Ground-state energy of a 3:2 mixture of point ions with Z = 3 and 4 in 3 dimensions

Classical point ions of the species P and Q, with charges Z = 3 and 4, fill space in the proportions 3:2. The pair energy is Z_i Z_j/r. A rigid background of charge density −1 neutralizes them, so a formula unit takes the volume 17. Bound E₀, the infimum of the energy per formula unit P₃Q₂ over all periodic arrangements, with any cell.

Bounds are rounded outwards (lower ones down, upper ones up). Gaps and other differences come from the printed bounds.

Spread each charge over a ball of radius a. That can only lower the repulsions, and the smeared system's field energy is nonnegative. Undoing the self-energy and the change in the background's attraction leaves −3Z²/(5a) − 2πZa²/5 per particle (Onsager, Lieb and Narnhofer). With one radius for all, the best volume is ΣZ²/ΣZ = 59/17, so a = 0.9392 and E₀ ≥ −56.536 (bounds use the unrounded a). It's better to let each cover just the background that it neutralizes, which gives −0.9Z²/a:
species | a | bound per particle | number
P | 0.89470 | −9.0534 | 3
Q | 0.98475 | −14.6231 | 2
The sum is E₀ ≥ −56.407.

Neutral crystals can coexist as thick slabs, and their energies add. The table gives Ewald energies per particle. It has the pure crystals and the best compounds tried (overall or for this composition), whose free parameters are tuned within a range.
formula | structure type | if unmixed | change | value, at most
P | bcc | – | – | −9.01236
Q | bcc | – | – | −14.55693
PQ | CsCl | −11.78465 | −0.00078 | −11.78543
PQ₂ | MoSi₂ (c/a = 3.13) | −12.70874 | −0.00019 | −12.70893
P₂Q | MoSi₂ (c/a = 3.07) | −10.86055 | −0.00028 | −10.86083
P₃Q | BiF₃ | −10.39850 | 0.0074 | −10.39114
The lowest combination with the right composition is P + 2 PQ, with E ≤ −56.154. Here PQ is Pm-3m with a = 1.913, P at (0, 0, 0), Q at (1/2, 1/2, 1/2). This state is 0.253 above the better smearing bound. Overlaps account (from unrounded values) for 5.2% (P–P), 24.8% (P–Q) and under 0.1% (Q–Q), and field energy for the rest.

More generally, replace each pair energy by a smooth h_ij(r) that is no larger. If the matrix of Fourier transforms ĥ_ij(k) is positive semidefinite, the sum of h over all pairs and self-pairs is a sum of squares over k, so keeping k = 0 alone gives E₀ ≥ [Σ n_i n_j ∫(h_ij − v_ij)/17 − Σ n_i h_ii(0)]/2, where n = 3, 2 and v_ij is the true pair energy. A semidefinite program takes h_ij as a Gaussian-smoothed pair energy plus a polynomial in r² times a Gaussian, and interval arithmetic verifies it. Its dual is the relaxed optimum, a set of neighbour shells (uncertified, and counted only above 0.02 neighbours) that no crystal need have. The uniform balls aren't among these functions, which is why a low degree can do worse. The table has the nearest shell of each kind of pair. Gaps are relative to the size of the upper bound.
method | P around P | Q around P | Q around Q | lower bound | gap | seconds (per Gaussian width)
one radius | – | – | – | −56.536 | 0.68% | –
own radii | – | – | – | −56.407 | 0.45% | –
degree 3 | 14.7 at 1.68 | 0.5 at 1.76 | 13.9 at 1.84 | −56.453 | 0.53% | 0.1
degree 7 | 8.74 at 1.65 | 4.36 at 1.73 | 7.73 at 1.82 | −56.319 | 0.29% | 0.2
degree 15 | 5.82 at 1.64 | 6.81 at 1.73 | 4.3 at 1.82 | −56.304 | 0.27% | 0.4
degree 25 | 5.74 at 1.64 | 6.88 at 1.73 | 4.2 at 1.82 | −56.304 | 0.27% | 0.9
So −56.304 ≤ E₀ ≤ −56.154. For comparison, P has 8 P around P at 1.57; PQ has 6 P around P at 1.91, 8 Q around P at 1.66 and 6 Q around Q at 1.91.

Do the species mix? For one species with Z = 1 at density 1, the same method proves an energy ε of at least −1.44811 per particle. By scaling, a fully separated state, whatever its crystals, has E ≥ Σ n Z^(5/3) ε ≥ −56.302, and the pure crystals above give E ≤ −56.150. No trial state here is below −56.302, so the bounds only show that mixing saves at most 0.154 per formula unit.